Order of two Bloch levels at R in a simple cubic lattice with space group Pm3̄m

A particle in the infinite continuum has H = −∇² + V, with

V = 0.2 C₁ + 0.4 C₂
C₁ = cos x + cos y + cos z
C₂ = cos x cos y cos z

Lengths are in units of a/2π and energies of (2πħ/a)²/2m, for a cube of side a. Reciprocal vectors G = (h, j, l) have integer entries, and |G|² = h² + j² + l².

At Bloch vector k = (1/2, 1/2, 1/2), sector A is even under (x, y, z) → (z, y, x), (−x, y, z) and (x, −z, −y). Sector B is even under (−x, y, z) and (−y, −x, z), and odd under (x, y, −z). Bound their lowest levels, E_A and E_B, and Δ = E_B − E_A. “+ cyclic” adds the two images, under x → y → z → x, of all the terms before it in its sum.

Bounds are rounded outwards (lower ones down, upper ones up). Percentages, and bounds on Δ for this V, come from the printed numbers.

Term by term, V ≥ v = −(0.2×3 + 0.4×1) = −1.

Sector A has symmetrized waves of kinetic energy 0.75, 2.75, 4.75, …, of which seven are needed.

function | kinetic energy t | mean square
f₁ = cos(x/2) cos(y/2) cos(z/2) | 0.75 | 1/8
f₂ = cos(3x/2) cos(y/2) cos(z/2) + cyclic | 2.75 | 3/8
f₃ = cos(3x/2) cos(3y/2) cos(z/2) + cyclic | 4.75 | 3/8
f₄ = cos(5x/2) cos(y/2) cos(z/2) + cyclic | 6.75 | 3/8
f₅ = cos(3x/2) cos(3y/2) cos(3z/2) | 6.75 | 1/8
f₆ = cos(5x/2) cos(3y/2) cos(z/2) + cos(5x/2) cos(y/2) cos(3z/2) + cyclic | 8.75 | 3/4
f₇ = cos(5x/2) cos(3y/2) cos(3z/2) + cyclic | 10.75 | 3/8

C₁f₁ = (3/2) f₁ + (1/2) f₂
C₂f₁ = (1/8) f₁ + (1/8) f₂ + (1/8) f₃ + (1/8) f₅
Vf₁ = 0.35 f₁ + 0.15 f₂ + 0.05 f₃ + 0.05 f₅
C₁f₂ = (3/2) f₁ + f₂ + f₃ + (1/2) f₄
C₂f₂ = (3/8) f₁ + (1/4) f₂ + (1/8) f₃ + (1/8) f₄ + (1/8) f₆ + (1/8) f₇
Vf₂ = 0.45 f₁ + 0.3 f₂ + 0.25 f₃ + 0.15 f₄ + 0.05 f₆ + 0.05 f₇

So f₁ has energy θ = 0.75 + 0.35 = 1.1, and squared couplings (after normalization) w₂ = 0.15²×3 = 0.0675, w₃ = 0.05²×3 = 0.0075 and w₅ = 0.05² = 0.0025. Orthogonal to f₁ and f₂, H ≥ t + v ≥ 4.75 − 1 = 3.75. So E = 1.0642 is a lower bound if the Schur complement of H − E on f₁ and f₂ is nonnegative. Each other function lowers that by at most the product of its couplings over t + v − E, which leaves 1/8 × [[a, b], [b, c]], with
a = 0.0358 − 0.0075/2.6858 − 0.0025/4.6858 ≥ 0.03247
c = 5.9574 − 0.1875/2.6858 − 0.0675/4.6858 − 0.015/6.6858 − 0.0075/8.6858 ≥ 5.87007
|b| = |0.45 − 0.0375/2.6858| ≤ 0.43604
As a > 0 and ac ≥ b², E_A ≥ 1.0642. From above, f₁ + u f₂ has energy (1.1 + 0.9 u + 9.15 u²)/(1 + 3 u²), and u = −0.076 gives E_A ≤ 1.0660.

Sector B starts at t = 0.75, 2.75, 2.75, …, of which nine are needed.

function | t | mean square
g₁ = cos(x/2) cos(y/2) sin(z/2) | 0.75 | 1/8
g₂ = cos(3x/2) cos(y/2) sin(z/2) + cos(x/2) cos(3y/2) sin(z/2) | 2.75 | 1/4
g₃ = cos(x/2) cos(y/2) sin(3z/2) | 2.75 | 1/8
g₄ = cos(3x/2) cos(3y/2) sin(z/2) | 4.75 | 1/8
g₅ = cos(3x/2) cos(y/2) sin(3z/2) + cos(x/2) cos(3y/2) sin(3z/2) | 4.75 | 1/4
g₆ = cos(3x/2) cos(3y/2) sin(3z/2) | 6.75 | 1/8
g₇ = cos(x/2) cos(y/2) sin(5z/2) | 6.75 | 1/8
g₈ = cos(3x/2) cos(y/2) sin(5z/2) + cos(x/2) cos(3y/2) sin(5z/2) | 8.75 | 1/4
g₉ = cos(3x/2) cos(3y/2) sin(5z/2) | 10.75 | 1/8

C₁g₁ = (1/2) g₁ + (1/2) g₂ + (1/2) g₃
C₂g₁ = −(1/8) g₁ − (1/8) g₂ + (1/8) g₃ − (1/8) g₄ + (1/8) g₅ + (1/8) g₆
Vg₁ = 0.05 g₁ + 0.05 g₂ + 0.15 g₃ − 0.05 g₄ + 0.05 g₅ + 0.05 g₆
C₁g₃ = (1/2) g₁ + g₃ + (1/2) g₅ + (1/2) g₇
C₂g₃ = (1/8) g₁ + (1/8) g₂ + (1/8) g₄ + (1/8) g₇ + (1/8) g₈ + (1/8) g₉
Vg₃ = 0.15 g₁ + 0.05 g₂ + 0.2 g₃ + 0.05 g₄ + 0.1 g₅ + 0.15 g₇ + 0.05 g₈ + 0.05 g₉

Here θ = 0.75 + 0.05 = 0.8, and w₂ = 0.05²×2 = 0.005, w₃ = 0.15² = 0.0225, w₄ = 0.05² = 0.0025, w₅ = 0.05²×2 = 0.005 and w₆ = 0.05² = 0.0025. Keeping g₁ and g₃, with E = 0.7823 below 2.75 − 1:
a = 0.0177 − 0.005/0.9677 − 0.0075/2.9677 − 0.0025/4.9677 ≥ 0.0095
c = 2.1677 − 0.005/0.9677 − 0.0225/2.9677 − 0.0225/4.9677 − 0.005/6.9677 − 0.0025/8.9677 ≥ 2.14942
|b| = |0.15 − 0.005/0.9677 − 0.0075/2.9677| ≤ 0.14231
As a > 0 and ac ≥ b², E_B ≥ 0.7823. From above, g₁ + u g₃ has energy (0.8 + 0.3 u + 2.95 u²)/(1 + u²), and u = −0.069 gives E_B ≤ 0.7896.

So far −0.2837 ≤ Δ ≤ −0.2746, which already puts B lower. Now let P project on a sector's n functions of least kinetic energy, listed above or not. Ritz's upper bound ignores the rest. Schur's lower bound keeps the couplings to them, but lowers V to −1 among them. Aronszajn's lowers W = V + 1 ≥ 0 to WP(PWP)⁻¹PW, and also bounds the second level, which Temple's inequality needs.

sector | n | Ritz (upper) | Schur | Aronszajn | Temple | (upper − best lower)/splitting | time
A | 1 | 1.100 | 1.006 | 1.011 | 1.001 | 32% | 3 ms
A | 3 | 1.06522 | 1.06462 | 1.06462 | 1.06378 | 0.21% | 3 ms
A | 7 | 1.06472660 | 1.06472635 | 1.06472635 | 1.06472522 | 8.9×10⁻⁵% | 2 ms
B | 1 | 0.800 | 0.768 | 0.769 | 0.760 | 11% | 2 ms
B | 3 | 0.7874 | 0.7846 | 0.7846 | 0.7824 | 1.0% | 2 ms
B | 8 | 0.785257 | 0.785244 | 0.785245 | 0.785209 | 0.0043% | 2 ms
B | 22 | 0.78524652 | 0.78524649 | 0.78524649 | 0.78524639 | 1.1×10⁻⁵% | 3 ms

Hence −0.27948011 ≤ Δ ≤ −0.27947983, and B is lower. Among all the levels at this k (uncertified), E_A is band 8 and E_B is shared by bands 5 to 7.

First-order perturbation theory gives Δ = −0.3. Second order gives 1.1 − 0.0675/2 − 0.0075/4 − 0.0025/6 ≈ 1.06396 for A, which is provably too low, by about 0.27% of |Δ|. For B it gives 0.8 − 0.0275/2 − 0.0075/4 − 0.0025/6 ≈ 0.78396, which is provably too low, by about 0.46% of |Δ|.

With λV in place of V, the two unrounded second-order sums predict Δ ≈ −0.3 λ + 0.02 λ².

λ | predicted | certified Δ
−1 | 0.320 | [0.318, 0.319]
0.25 | −0.0738 | [−0.0738, −0.0737]
0.5 | −0.145 | [−0.145, −0.144]
1 | −0.280 | [−0.280, −0.279]
2 | −0.520 | [−0.519, −0.518]
4 | −0.880 | [−0.901, −0.900]